Relaxation rate of a birth–death process with pairwise autocatalysis

A count n = 0, 1, 2, … rises by one at rate b(n) = 6 + n + 0.1n(n − 1) (inflow + division + pairwise autocatalysis) and falls by one at rate d(n) = 0.02n(n − 1)(n − 2) + 4 min(n, 5) (three-body loss + service). Bound the generator's gap Δ, with no cut-off on n.

Bounds are rounded outwards (lower ones down, upper ones up), and the constant B in Hardy's inequality is rounded up. Percentages come from the printed bounds.

For any observable f, the differences f(n+1) − f(n) decay under a tridiagonal matrix whose row n is −d(n), a(n) = b(n) + d(n+1), −b(n+1). Constants drop out, so its lowest level is Δ. A positive trial vector with successive ratios v(n) gives Chen's Barta-type bound Δ ≥ inf κ(n), κ = a(n) − d(n)/v(n−1) − b(n+1)v(n).
With v = 1, κ = 0.06n² − 0.26n − 1 for n ≥ 5, and runs 3, 2.8, 2.72, 2.76, 2.92, −0.8, −0.4, 0.12, …. Its least value is at n = 5, and gives no bound.
With v = 6/5, κ = (n³ + 9n² − 142n + 280)/300 for n ≥ 5, and runs 1.6, 137/75, 32/15, 2.54, 46/15, −4/15, −8/75, 7/30, …. Its least value is at n = 5, and gives no bound.

From π(n+1)/π(n) = b(n)/d(n+1), the equilibrium π runs 0.169, 0.253, 0.222, 0.150, 0.087, 0.046, 0.027, 0.017, 0.011, 0.0070, 0.0045, 0.0028, …, with median 2. Hardy's inequality gives Δ ≥ 1/(4B), where B is the largest product of a tail's probability and the resistance Σ1/(πb) between it and the median. From the unrounded π, the largest on each side are 0.169 × 1.55 for n ≤ 0 and 0.0453 × 6.42 for n ≥ 7. So Δ ≥ 1/(4 × 0.291) ≥ 0.859.

To force κ ≥ x, take p(n) = b(n+1)v(n) from the pivots p(n) = a(n) − x − b(n)d(n)/p(n−1):
n | b | d | a | p at x = 1.9, rounded down | at 1.91, up
0 | 6 | 0 | 10 | 8.1 | 8.09
1 | 7 | 4 | 15 | 9.6432 | 9.629
2 | 8.2 | 8 | 20.32 | 11.617 | 11.598
3 | 9.6 | 12.12 | 26.08 | 14.164 | 14.138
4 | 11.2 | 16.48 | 32.4 | 17.468 | 17.435
5 | 13 | 21.2 | 35.4 | 17.722 | 17.683
6 | 15 | 22.4 | 39.2 | 18.34 | 18.289
7 | 17.2 | 24.2 | 43.92 | 19.324 | 19.251
8 | 19.6 | 26.72 | 49.68 | 20.678 | 20.566
9 | 22.2 | 30.08 | 56.6 | 22.405 | 22.221
10 | 25 | 34.4 | 64.8 | 24.515 | 24.188
11 | 28 | 39.8 | 74.4 | 27.042 | 26.418
12 | 31.2 | 46.4 | 85.52 | 30.085 | 28.811
13 | 34.6 | 54.32 | 98.28 | 33.907 | 31.136
14 | 38.2 | 63.68 | 112.8 | 39.157 | 32.763
15 | 42 | 74.6 | 129.2 | 47.283 | 31.658
16 | 46 | 87.2 | 147.6 | – | 18.986
17 | 50.2 | 101.6 | 168.12 | – | −102.42
As p(15) ≥ b(16), continue with v = 1. Then κ(16 + j) − 1.9 ≥ 0.06j² + 1.66j + 8.3 ≥ 0, so Δ ≥ 1.9. The pivot −102.42 shows that a finite block has a level at or below 1.91, so Δ ≤ 1.91.

The same two tests, with x optimized:
pivots kept | tail v | Δ ≥ | Δ ≤ | width over the best upper bound | seconds
3 | 6/5 | none | 5.05 | – | 0.05
7 | 10/9 | 0.362 | 2.96 | 136% | 0.04
10 | 1 | 1.73 | 2.30 | 30% | 0.04
13 | 1 | 1.856 | 1.997 | 7.4% | 0.03
16 | 1 | 1.9014 | 1.918 | 0.87% | 0.04
20 | 1 | 1.90613 | 1.90650 | 0.019% | 0.04
23 | 1 | 1.90620 | 1.90623 | 0.0016% | 0.04

So 1.90620 ≤ Δ ≤ 1.90623, a width of 0.0016% of the upper bound. Hardy reaches 45% of that bound. The test function n has ⟨b⟩/Var n ≈ 9.00/4.32, about 1.09 times that bound (uncertified).